Counting the levels of a potential that changes its power

In the continuum in three dimensions, H = −∇² + V(r) (ħ = 1, mass ½), with V(r) = 30(1 + r²)^(3/4). For E = 90, 76 and 60, limit the number N(ℓ) of levels below E with angular momentum ℓ, and the total Σ(2ℓ + 1)N(ℓ).

Limits and their constants are rounded outwards to the digits shown (lower ones down, upper ones up), before being turned into whole counts. The tables' limits and the percentages come from the printed numbers.

In t = ln r, N(ℓ) counts the levels of −d²/dt² − q below −λ², where λ = ℓ + ½ and q = r²(E − V). At E = 90, q = 30r²(3 − (1 + r²)^(3/4)), which peaks at r ≈ 1.3 and vanishes at 1.82. As q ≤ 45.72 ≤ 7.5², only ℓ ≤ 6 can count (Hardy). Each nodal interval needs its own share of ∫q₊^p dt, where q₊ = max(q, 0) (Bargmann for p = 1, otherwise Glaser–Martin–Grosse–Thirring):
∫q₊ dt ≈ 47.016, times 1/2, gives N ≤ 23.51/λ
∫q₊² dt ≈ 1440.4, times 3/16, gives N ≤ 270.1/λ³
∫q₊⁴ dt ≈ 2071200, times 945/8192, gives N ≤ 239000/λ⁷
∫√q₊ dt ≈ 10.849, times 2/π, gives N ≤ 6.91, as V is monotonic (Calogero–Cohn)
Solvable wells in t, with y ∝ r^b, give both limits. Morse's c + A(2y − y²) has ⌈(√A − √(λ² − c))/|b| − ½⌉ levels. Pöschl and Teller's c + Ay/(1 + y)² has ⌈(√(A + b²/4) − 2√(λ² − c))/b − ½⌉ levels. A negative count means none. Interval arithmetic proves:
(a) Aimed at ℓ = 0, y = (r/1.2)² allows q ≥ −0.02 + 43(2y − y²), so N ≥ ⌈2.778 − √(λ² + 0.02)/2⌉.
(b) Aimed at ℓ = 4, y = (r/1.2)⁴ allows q ≤ 11.01 + 144y/(1 + y)², so N ≤ ⌈2.542 − √(λ² − 11.01)/2⌉ for λ² > 11.01.
(c) Aimed at ℓ = 0, y = (r/1.2)^(3/2) allows q ≤ 47(2y − y²), so N ≤ ⌈4.071 − 2λ/3⌉.
The table has the three integral limits that depend on λ, which are to be rounded down, and the lettered ones, which are to be rounded up. Then come the range that all the limits prove, Calogero and Cohn's included, and the true N from a validated node count.
ℓ | p=1 | p=2 | p=4 | (a) | (b) | (c) | proved | N
0 | 47.1 | 2170 | 30600000 | 2.51 | none | 3.74 | 3–4 | 3
1 | 15.7 | 80.1 | 14000 | 2.02 | none | 3.08 | 3–4 | 3
2 | 9.41 | 17.3 | 392 | 1.52 | none | 2.41 | 2–3 | 2
3 | 6.72 | 6.30 | 37.2 | 1.02 | 1.99 | 1.74 | 2 | 2
4 | 5.23 | 2.97 | 6.40 | 0.52 | 1.03 | 1.08 | 1–2 | 1
5 | 4.28 | 1.63 | 1.57 | 0.02 | 0.35 | 0.41 | 1 | 1
6 | 3.62 | 0.99 | 0.49 | −0.48 | −0.25 | −0.26 | 0 | 0
The total, 56, is bracketed by 3 + 9 + 10 + 14 + 9 + 11 = 56 and 4 + 12 + 15 + 14 + 18 + 11 = 74. For ℓ ≤ 6, Bargmann alone allows 307, and all the integrals 125. Numerically, as λ rises from ½, N drops at λ ≈ 1.90, 3.86 and 5.80. These have Σλ ≈ 11.56 and Σλ³ ≈ 259.5, which are 49% and 96% of their Lieb–Thirring limits, 23.51 and 270.1.

At E = 76, q = 76r² − 30r²(1 + r²)^(3/4), which peaks at r ≈ 1.1 and vanishes at 1.57. As q ≤ 26.18 ≤ 5.5², only ℓ ≤ 4 can count. The integrals are about 26.814, 469.96, 221360 and 8.1850, so N ≤ 13.41/λ, 88.12/λ³, 25540/λ⁷ and 5.22.
(a) Aimed at ℓ = 0, y = (r/1.1)² allows q ≥ 26(2y − y²), so N ≥ ⌈2.049 − λ/2⌉.
(b) Aimed at ℓ = 0, y = (r/1.1)^(3/2) allows q ≤ 27(2y − y²), so N ≤ ⌈2.965 − 2λ/3⌉.
ℓ | p=1 | p=2 | p=4 | (a) | (b) | proved | N
0 | 26.9 | 705 | 3270000 | 1.79 | 2.64 | 2–3 | 2
1 | 8.94 | 26.2 | 1500 | 1.29 | 1.97 | 2 | 2
2 | 5.37 | 5.64 | 41.9 | 0.79 | 1.30 | 1–2 | 1
3 | 3.84 | 2.06 | 3.97 | 0.29 | 0.64 | 1 | 1
4 | 2.98 | 0.97 | 0.69 | −0.21 | −0.03 | 0 | 0
The total, 20, is bracketed by 2 + 6 + 5 + 7 = 20 and 3 + 6 + 10 + 7 = 26.

At E = 60, q = 30r²(2 − (1 + r²)^(3/4)), which peaks at r ≈ 0.86 and vanishes at 1.23. As q ≤ 10.77 ≤ 3.5², only ℓ ≤ 2 can count. The integrals are about 10.969, 79.021, 6296.4 and 5.2272, so N ≤ 5.485/λ, 14.82/λ³, 726.4/λ⁷ and 3.33.
(a) Aimed at ℓ = 0, y = (r/0.86)² allows q ≥ 10(2y − y²), so N ≥ ⌈1.081 − λ/2⌉.
(b) Aimed at ℓ = 0, y = (r/0.82)^(3/2) allows q ≤ 11(2y − y²), so N ≤ ⌈1.712 − 2λ/3⌉.
ℓ | p=1 | p=2 | p=4 | (a) | (b) | proved | N
0 | 10.97 | 119 | 93000 | 0.83 | 1.38 | 1–2 | 1
1 | 3.66 | 4.40 | 42.6 | 0.33 | 0.72 | 1 | 1
2 | 2.20 | 0.95 | 1.20 | −0.17 | 0.05 | 0 | 0
The total, 4, is bracketed by 1 + 3 = 4 and 2 + 3 = 5.